Barta's bound for the XXZ model on an 11-site fragment of the honeycomb lattice

For 11 spins 1/2, H = Σ (SᵢˣSⱼˣ + SᵢʸSⱼʸ + 0.5 SᵢᶻSⱼᶻ) over 11 bonds: 1–4, 2–5, 3–4, 3–6, 4–7, 5–6, 5–8, 6–9, 7–10, 9–10, 10–11. Bound the lowest energy E with total Sᶻ = 1/2, and the step from E to the lowest energy with Sᶻ = 3/2.

Bounds are rounded outwards (lower ones down, upper ones up) unless marked “about”. Errors and the step's range come from the printed bounds.

Rotating the sublattice {2,4,6,8,10} by π about z (Marshall) makes every exchange element −1/2, so E ≥ min Hψ/ψ for any ψ > 0 on the 462 configurations with 5 spins down. If a counts antiparallel bonds, ψ = 1 has Hψ/ψ = 1.375 − 0.75a. As a is at most 11 and averages 11×2×5×6/(11×10) = 6, −6.875 ≤ E ≤ −3.125.

Take ψ = tᵃ with t = 1.21. Exchanging an antiparallel bond's spins adds −½t^(the change in a) to the diagonal energy. The worst configuration at each a:
a | configurations | down spins of the worst | Hψ/ψ
11 | 1 | {2,4,6,8,10} | −1.375 − ½(4t⁻² + 6t⁻³ + t⁻⁴) ≥ −4.668
10 | 2 | {1,3,5,7,9} | −1.125 − ½(2t⁻¹ + 3t⁻² + 4t⁻³ + t⁻⁴) ≥ −4.339
9 | 18 | {1,3,5,9,10} | −0.875 − ½(t + 2 + 2t⁻¹ + 2t⁻² + t⁻³ + t⁻⁴) ≥ −4.505
8 | 58 | {1,5,6,7,10} | −0.625 − ½(2t + 4 + 2t⁻¹) ≥ −4.662
7 | 100 | {1,5,6,7,9} | −0.375 − ½(t³ + t + 3 + 2t⁻¹) ≥ −4.193
6 | 113 | {1,5,6,9,10} | −0.125 − ½(t³ + t² + t + 3) ≥ −3.848
5 | 84 | {3…7} | 0.125 − ½(2t³ + t² + 2) ≥ −3.379
4 | 62 | {1,2,5,6,9} | 0.375 − ½(2t³ + 2t²) ≥ −2.861
3 | 21 | {1,3,4,6,9} | 0.625 − ½(t⁴ + 2t³) ≥ −2.219
2 | 3 | {2,3,5,6,8} | 0.875 − ½(2t³) ≥ −0.897
So E ≥ −4.668. Raising t worsens the row a = 8, and lowering it a = 11. Numerically, those values of a hold 32% and 2.0% of the true state's weight.

For comparison, a star of d bonds with Sᶻ = m has its lowest level at −Δ/4 − ½√((d+1)²/4 + (Δ² − 1)m²) if |m| ≤ (d − 1)/2, where Δ = 0.5 is the zz coupling. Its polarized states, at Δd/4, lie higher. H is the sum of the stars of 1 and 3 bonds around {2,4,6,8,10}, with the minima −0.125 − 2/4 and −0.125 − 4/4, so E ≥ −2×0.625 − 3×1.125 = −4.625.

The eigenvector certifies −3.85974 ≤ E ≤ −3.85973. Barta's and Rayleigh's bounds, each optimized, with parameters counted after symmetry and errors relative to that upper end:
  tᵃ (1 parameter): −4.662 (21%) and −3.758 (2.6%)
  a factor per bond and site (12 parameters): −4.185 (8.4%) and −3.800 (1.5%)
  + pairs at distance 2 (21 parameters): −4.009 (3.9%) and −3.845 (0.38%)
  + all pairs (27 parameters): −3.957 (2.5%) and −3.8503 (0.24%)
Rayleigh's best t is about 1.406, and at its unrounded value Barta's bound is about −4.74.

With 4 spins down, such functions give [−3.837, −3.718]. So by them alone the step lies between −3.837 + 3.8503 = 0.0133 and −3.718 + 3.957 = 0.239. That sector's eigenvector certifies [−3.72888, −3.72887], and the two eigenvectors narrow the difference to [0.13085, 0.13087].